What does it cost to align the spins of In¹⁷⁺?

In¹⁷⁺ (germanium-like indium) has 32 electrons and a fixed nucleus, with H = Σᵢ(−½∇ᵢ² − 49/rᵢ) + W (continuum, nonrelativistic, atomic units), where W sums 1/rᵢⱼ over 496 pairs. Bound the lowest energy E(S) at total spin S = 0, 2, 5, 7, 10, 11, 12, 15 and 16, and compare it with the ground state's, E₀.

Bounds, including those on the percentage cost of full polarization, are rounded outwards (lower ones down, upper ones up). Gaps and percentages come from the printed numbers.

The Hartree–Fock determinant [Ar] 3d¹⁰ 4s² 4p² ³P gives E₀ ≤ −5628. A multiplet of spin S or more has a component with 16 + S electrons up and 16 − S down, which fill levels separately. Without W, shell n holds n² of each at −1200.5/n²:

S | up, by shell | down, by shell | Σ 1/(2n²) | E(S) ≥
0 | 1 + 4 + 9 + 2 | 1 + 4 + 9 + 2 | 25/8 | −7504
2 | 1 + 4 + 9 + 4 | 1 + 4 + 9 | 25/8 | −7504
5 | 1 + 4 + 9 + 7 | 1 + 4 + 6 | 293/96 | −7329
7 | 1 + 4 + 9 + 9 | 1 + 4 + 4 | 865/288 | −7212
10 | 1 + 4 + 9 + 12 | 1 + 4 + 1 | 211/72 | −7037
11 | 1 + 4 + 9 + 13 | 1 + 4 | 93/32 | −6978
12 | 1 + 4 + 9 + 14 | 1 + 3 | 45/16 | −6753
15 | 1 + 4 + 9 + 16 + 1 | 1 | 63/25 | −6051
16 | 1 + 4 + 9 + 16 + 2 | 0 | 51/25 | −4899

This already excludes S = 16 for the ground state. Smearing the 32 electrons to Gaussians of width s lowers their repulsion, and their difference from a screening charge (charges q shaped like exp(−r²/a²)) has a positive Coulomb energy. Dropping that square gives Onsager's inequality W ≥ Σᵢu(rᵢ) − D, with u(r) = maxₛ[Σq erf(r/√(a² + s²))/r − 1/(√(2π)s)] and D = ΣΣqq′/√(π(a² + a′²)). That leaves independent electrons, whose lowest levels we add up. In −½∇² − 49/r + u with no condition on the spin, (q, a) = (1.7, 0.03), (6.2, 0.089), (17.1, 0.26), (6.9, 0.6) gives D ≤ 1683.57 and, per electron, the lower bounds 1s² −1016.97, 2s² −166.33, 2p⁶ −157.54, 3s² −45.56, 3p⁶ −41.82, 3d¹⁰ −34.75, 4s² −18.85, 4p² −17.42, so E₀ ≥ −4073.92 − 1683.57 ≥ −5758.

Refitting the screening for each S, and taking a determinant of that spin, brackets each excitation energy:

S | determinant | E(S) ≤ | E(S) ≥ | E(S) − E₀
0 | [Ar] 3d¹⁰ 4s² 4p² | −5627 | −5758 | 0 to 131
2 | [Ar] 3d¹⁰ 4s 4p³ | −5627 | −5757 | 0 to 131
5 | [Ar] 3d⁷ 4s 4p³ 4d³ | −5570 | −5693 | 0 to 188
7 | [Ar] 3d⁵ 4s 4p³ 4d⁵ | −5529 | −5648 | 0 to 229
10 | [Ne] 3s² 3p³ 3d⁵ 4s 4p³ 4d⁵ 4f³ | −5435 | −5546 | 82 to 323
11 | [Ne] 3s 3p³ 3d⁵ 4s 4p³ 4d⁵ 4f⁴ | −5400 | −5507 | 121 to 358
12 | 1s² 2s² 2p⁵ 3s 3p³ 3d⁵ 4s 4p³ 4d⁵ 4f⁵ | −5247 | −5349 | 279 to 511
15 | 1s² 2s 2p³ 3s 3p³ 3d⁵ 4s 4p³ 4d⁵ 4f⁷ 5s | −4757 | −4837 | 791 to 1001
16 | 1s 2s 2p³ 3s 3p³ 3d⁵ 4s 4p³ 4d⁵ 4f⁷ 5s 5p | −3716 | −3777 | 1851 to 2042

Here are the certificates for four of these rows. For S = 7, (q, a) = (1.8, 0.031), (6.1, 0.089), (12.2, 0.24), (11.8, 0.62) and D ≤ 1520.03 (the unrounded sum of self-energies near 41.7, 167, 247, 89.6 and cross terms near 131, 102, 38.6, 328, 130, 244). For S = 10, (q, a) = (1.8, 0.031), (6.2, 0.091), (9.8, 0.23), (14.2, 0.61) and D ≤ 1451.78 (the unrounded sum of self-energies near 41.7, 169, 167, 132 and cross terms near 131, 85.8, 47.2, 277, 161, 241). For S = 12, (q, a) = (1.7, 0.031), (5.3, 0.09), (8.8, 0.22), (16.1, 0.59) and D ≤ 1349.09 (the unrounded sum of self-energies near 37.2, 125, 140, 175 and cross terms near 107, 76.0, 52.3, 221, 161, 254). For S = 16, (q, a) = (2, 0.051), (6, 0.15), (12.1, 0.37), (11.8, 0.71) and D ≤ 1075.63 (the unrounded sum of self-energies near 31.3, 95.7, 158, 78.2 and cross terms near 85.5, 73.1, 37.4, 205, 110, 201). Lower bounds on the filled levels:

subshell | S = 7 | S = 10 | S = 12 | S = 16
1s | 1↑ 1↓ −1024.65 | 1↑ 1↓ −1029.28 | 1↑ 1↓ −1039.81 | 1↑ −1079.99
2s | 1↑ 1↓ −173.80 | 1↑ 1↓ −177.33 | 1↑ 1↓ −183.20 | 1↑ −201.71
2p | 3↑ 3↓ −165.13 | 3↑ 3↓ −168.85 | 3↑ 2↓ −175.50 | 3↑ −197.08
3s | 1↑ 1↓ −50.18 | 1↑ 1↓ −52.05 | 1↑ −54.27 | 1↑ −60.64
3p | 3↑ 3↓ −46.60 | 3↑ −48.59 | 3↑ −51.00 | 3↑ −58.10
3d | 5↑ −40.10 | 5↑ −42.34 | 5↑ −45.08 | 5↑ −53.07
4s | 1↑ −20.34 | 1↑ −20.84 | 1↑ −21.50 | 1↑ −23.55
4p | 3↑ −18.90 | 3↑ −19.41 | 3↑ −20.10 | 3↑ −22.29
4d | 5↑ −16.38 | 5↑ −16.91 | 5↑ −17.62 | 5↑ −19.85
4f | empty | 3↑ −13.99 | 5↑ −14.60 | 7↑ −16.43
5s | empty | empty | empty | 1↑ −11.94
5p | empty | empty | empty | 1↑ −11.35

So E(7) ≥ −4127.08 − 1520.03 ≥ −5648, E(10) ≥ −4093.48 − 1451.78 ≥ −5546, E(12) ≥ −3999.09 − 1349.09 ≥ −5349 and E(16) ≥ −2701.20 − 1075.63 ≥ −3777. As −5546 > −5628, every ground state of In¹⁷⁺ has S ≤ 9. S = 7 is not excluded: its determinant is 99 above the best one, but its gap is 119. Between neighbouring rows the bounds prove E(11) < E(12), E(12) < E(15) and E(15) < E(16).

Each gap, split by evaluating the steps in the determinant, against its exchange energy X (uncertified):

S | gap | smearing loss | dropped square | the rest | X | gap/X
0 | 131 | 57 | 71 | 3 | 139 | 0.94
2 | 130 | 57 | 70 | 3 | 140 | 0.93
5 | 123 | 54 | 67 | 2 | 136 | 0.90
7 | 119 | 52 | 65 | 2 | 134 | 0.89
10 | 111 | 47 | 62 | 2 | 133 | 0.83
11 | 107 | 46 | 60 | 1 | 134 | 0.80
12 | 102 | 43 | 56 | 3 | 130 | 0.78
15 | 80 | 33 | 45 | 2 | 123 | 0.65
16 | 61 | 22 | 38 | 1 | 111 | 0.55

From S = 0 to 16 the antiparallel pairs, which no Fermi hole keeps apart, go from 256 to 0, and the smearing loss from 41% to 20% of X. Full polarization costs between 32.8% and 35.5% of the total binding energy.